A two-dimensional donor in a 60° sector: Temple and Lehmann bounds

In effective atomic units, H = −½∇² − 1/r acts in the 2D continuum region r < 6, 0 < φ < π/3, with ψ = 0 at r = 6 and ψ = 0 on the flat part of the boundary. Enclose E, the lowest level with the angular factor sin 3φ. Levels are counted within that sector.

Bounds, including intermediate ones, are rounded outwards (lower ones down, upper ones up). Gaps and percentages come from the printed numbers.

If E < ρ ≤ E₂, the second level, then (H − E)(H − ρ) ≥ 0. That gives Temple's E ≥ ⟨H⟩ − variance/(ρ − ⟨H⟩) whenever ⟨H⟩ < ρ. Removing the wall at r = 6 lowers every level, to the Coulomb level n = 3 + 3/2 = 9/2, so E₂ ≥ −1²/(2·4.5²) ≥ −0.02470. A share 0.18 of the kinetic energy holds −1/r above its level n = 7/2, −(2/49)/0.18. The other 0.82 sees the empty cavity, whose second level exceeds 1.323, so E₂ ≥ 0.82·1.323 − (2/49)/0.18 ≥ 0.8581. The tangent 1/r ≤ (11/8)/r² + 2/11 turns the empty cavity's Bessel order 3 into 5/2. That function's second positive zero exceeds 9.095, so E₂ ≥ 9.095²/72 − 2/11 ≥ 0.9670. Rounding down, take ρ = 0.96.

The angular factor is an eigenfunction of the angular Laplacian with eigenvalue −9. Put r = 6x and write the radial function as r³ f(x). On 0 < x < 1,
  Hf = [−x f″ − 7f′ − 12f]/(72x).
The measure is x⁷ dx, and f needs f(1) = 0. The first three basis functions are
  f₁ = 1 − x,  Hf₁ = −(5/72)/x + 1/6
  f₂ = x − x²,  Hf₂ = −(7/72)/x + 1/18 + (1/6)x
  f₃ = x² − x³,  Hf₃ = −2/9 + (5/24)x + (1/6)x²
i, j | ⟨fᵢ, fⱼ⟩ | ⟨fᵢ, Hfⱼ⟩ | ⟨Hfᵢ, Hfⱼ⟩
1, 1 | 1/360 | 13/12096 | 211/217728
1, 2 | 1/495 | 23/25920 | 115/108864
2, 2 | 1/660 | 223/285120 | 187/155520
1, 3 | 1/660 | 53/71280 | 4861/4354560
2, 3 | 1/858 | 49/71280 | 2977/2280960
3, 3 | 1/1092 | 43/68640 | 2473/1710720

Alone, f₁ has ⟨H⟩ = 65/168 ≈ 0.387 and variance 0.1992. Subtracting 0.1992/0.573 ≈ 0.348 gives E ≥ 0.039.
The 2×2 secular equation 9072ε² − 15345ε + 3784 = 0 has roots 0.29970 and 1.3918 (rounded up), so E ≤ 0.29970. Lehmann's vector, which maximizes the Temple bound, is near
  f = 5f₁ − 4f₂ = 5 − 9x + 4x²,
  Hf = (1/24)/x + 11/18 − (2/3)x,
with ⟨H⟩ = 2587/8568 ≈ 0.301937 and variance 0.002911. Subtracting 0.002911/0.6581 ≈ 0.004423 gives E ≥ 0.29751.
The 3×3 secular equation 72576ε³ − 317304ε² + 311441ε − 66612 = 0 has roots 0.29843, 1.0010 and 3.0727 (rounded up), so E ≤ 0.29843. Lehmann's vector is near
  f = 16f₁ − 21f₂ + 7f₃ = 16 − 37x + 28x² − 7x³,
  Hf = (67/72)/x − 1/18 − (49/24)x + (7/6)x²,
with ⟨H⟩ ≈ 0.298463 and variance 1.353e-4. Subtracting 1.353e-4/0.6615 ≈ 0.000205 gives E ≥ 0.298258.

More polynomials close the gap, which is given relative to Δ = E₂ − E ≈ 0.697:
functions | Ritz upper | Temple with Ritz's vector | Lehmann lower | gap/Δ | seconds
1 | 0.39 | 0.03 | 0.03 | 0.52 | 0.001
2 | 0.2997 | 0.2877 | 0.2975 | 0.0032 | 0.002
3 | 0.29843 | 0.29806 | 0.29827 | 2.3e-4 | 0.002
4 | 0.298379 | 0.298323 | 0.298364 | 2.2e-5 | 0.004
6 | 0.298376246 | 0.298376207 | 0.298376231 | 2.2e-8 | 0.006

The lower bound that each floor gives, with three functions (the last is min Hψ/ψ for a polynomial with one node):
floor | ρ | Lehmann
free atom | −0.0247 | no bound
shared kinetic energy | 0.8581 | 0.298231
inverse-square tangent | 0.967 | 0.298273
local energy | 0.995 | 0.298287
At ρ = 0.96, raising the lower bound from 0.29827 to 0.298376231 closes 66% of the 3-function gap.

Local-energy bounds on the same level as the outer wall moves:
outer wall's r | lower | upper
4.2 | 0.77506 | 0.77507
5.4 | 0.40203 | 0.40204
6 | 0.29837 | 0.29838
7.8 | 0.12760 | 0.12761